Band minimum with Rashba spin–orbit coupling and a Zeeman term, in an oblique lattice with plane group p2

A spin-½ particle in the infinite plane has H = p² + p₁σy − p₂σx + 0.1 σz + V, where p₁ and p₂ are the components of −i∇ along ∇x and across it (on the side of ∇y), and

V = 0.4 C₁ − 0.3 C₂
C₁ = cos x
C₂ = cos(x + y)

The coordinates are the phases bᵢ·r of the cell's reciprocal basis, so ∇² = ∂x² + 0.5∂x∂y + 1.25∂y², with energies in units of ħ²b₁²/2m. Reciprocal vectors G = (h, j) have integer entries, and |G|² = h² + 0.5hj + 1.25j². Bound its least energy E₁ over all Bloch vectors. Γ is the point k = 0.

Bounds are rounded outwards (lower ones down, upper ones up), and squared distances are rounded up. Percentages come from the printed numbers.

Term by term, V ≥ v = −(0.4×1 + 0.3×1) = −0.7. First bound E₀, the least energy of p² + V, whose eigenfunction is positive and so fully symmetric.

function | t = p² | mean square
f₁ = 1 | 0 | 1
f₂ = cos x | 1 | 1/2
f₃ = cos y | 1.25 | 1/2
f₄ = cos(x + y) | 2.75 | 1/2
f₅ = cos 2x | 4 | 1/2
f₆ = cos(2x + y) | 6.25 | 1/2

C₁f₁ = f₂
C₂f₁ = f₄
Vf₁ = 0.4 f₂ − 0.3 f₄
C₁f₂ = (1/2) f₁ + (1/2) f₅
C₂f₂ = (1/2) f₃ + (1/2) f₆
Vf₂ = 0.2 f₁ − 0.15 f₃ + 0.2 f₅ − 0.15 f₆

Orthogonal to f₁ and f₂, p² + V ≥ t + v ≥ 1.25 − 0.7 = 0.55. So E = −0.098 is a lower bound if the Schur complement of p² + V − E on f₁ and f₂ is nonnegative. Each other function lowers that by at most the product of its couplings over t + v − E, which leaves [[a, b], [b, c]], with
a = 0.098 − 0.045/2.148 ≥ 0.077
c = 0.549 − 0.01125/0.648 − 0.02/3.398 − 0.01125/5.648 ≥ 0.5237
b = 0.2
As a > 0 and ac ≥ b², E₀ ≥ −0.098. From above, f₁ + u f₂ has energy (0.4 u + 0.5 u²)/(1 + 0.5 u²), and u = −0.37 gives E₀ ≤ −0.074. More functions give −0.0926 ≤ E₀ ≤ −0.0925.

Without V the least energy is min [p² − √(p² + 0.01)] = −0.26, so E₁ ≥ −0.960. Multiplying the minimizing spinor plane wave by that eigenfunction gives E₁ ≤ E₀ − 0.26 ≤ −0.352. Completing squares, H = (p₁ + 0.5σy)² + (p₂ − 0.5σx)² − 0.5 + 0.1σz + V. A gauge field, even a matrix one, can't bring the kinetic energy below that of the spinor's modulus, so this diamagnetic inequality gives E₁ ≥ E₀ − 0.5 − 0.1 ≥ −0.693. Or give a share s of p² to the spin terms and the rest to V, and add the two parts' least energies. These rows include the best of s = 0.1, 0.2, …, 0.9:

s | spin part ≥ | lattice part ≥ | E₁ ≥
0.5 | −0.505 | −0.169 | −0.674
0.7 | −0.365 | −0.243 | −0.608
0.9 | −0.287 | −0.408 | −0.695

V's symmetries, with the spin turned to match, leave 1/2 of the zone, a polygon with corners (5/38, −10/19), (−5/38, 10/19), (23/38, −8/19), (15/38, 8/19) and (15/38, −11/19). Keep 82 spinor waves, and use H ≥ p² − |p| − 0.8 on the rest, with |p| ≥ |G| − max |k|, in a Schur complement at energy 0.5, to get a lower matrix. Cut the domain into cells, and let μ be the lower matrix's least eigenvalue at k, which is at most the lowest band there. For any point c, μ − |k − c|² is concave in k, so its least value at the corners bounds the whole cell. With rounded entries, eight triangles give E₁ ≥ −0.502:

corners | μ there | c | squared distance to c | least difference
(0, 0), (−5/38, 10/19), (15/76, 4/19) | −0.318, −0.416, −0.403 | (−0.03, 0.34) | 0.141, 0.045, 0.058 | −0.461
(5/38, −10/19), (0, 0), (5/19, −1/19) | −0.416, −0.318, −0.366 | (0.19, −0.33) | 0.058, 0.141, 0.112 | −0.478
(5/38, −10/19), (23/38, −8/19), (5/19, −1/19) | −0.416, −0.428, −0.366 | (0.34, −0.38) | 0.086, 0.068, 0.128 | −0.502
(5/38, −10/19), (23/38, −8/19), (15/38, −11/19) | −0.416, −0.428, −0.428 | (0.38, −0.47) | 0.073, 0.060, 0.015 | −0.489
(15/76, 4/19), (−5/38, 10/19), (15/38, 8/19) | −0.403, −0.416, −0.428 | (0.14, 0.47) | 0.081, 0.071, 0.062 | −0.490
(5/19, −1/19), (0, 0), (15/38, 8/19) | −0.366, −0.318, −0.428 | (0.24, 0.26) | 0.120, 0.174, 0.069 | −0.497
(5/19, −1/19), (1/2, 0), (15/38, 8/19) | −0.366, −0.394, −0.428 | (0.34, 0.23) | 0.117, 0.074, 0.054 | −0.483
(5/19, −1/19), (23/38, −8/19), (1/2, 0) | −0.366, −0.428, −0.394 | (0.55, −0.24) | 0.100, 0.040, 0.069 | −0.468

Ritz's value at about (0.576, −0.327), found by the bisection below, gives E₁ ≤ −0.433945. The slack is the distance to the best upper bound, as a share of E₀ − E₁ ≈ 0.341. Now bisect the worst cell repeatedly, each half keeping its parent's bound if that is better. Here the corner values and distances aren't rounded.

method | E₁ ≥ | slack | time
diamagnetic | −0.693 | 76% | –
sharing, s = 0.7 | −0.608 | 51% | –
three triangles | −0.766 | 97% | 12 ms
eight triangles | −0.497 | 18% | 45 ms
30 triangles | −0.4420 | 2.4% | 0.2 s
120 triangles | −0.433955 | 0.0029% | 1.1 s

So −0.433955 ≤ E₁ ≤ −0.433945. At Γ the band is at least −0.318, so the minimum isn't there. The spin terms gain between 1.31 and 1.32 times what they do without V. At other couplings:

spin–orbit terms times | E₀ − E₁ | without V | a near-best k
0.5 | [0.119, 0.120] | 0.103 | (0.03, −0.13)
1 | [0.341, 0.342] | 0.260 | (0.58, −0.33)
1.5 | [0.703, 0.704] | 0.567 | (0.36, −0.43)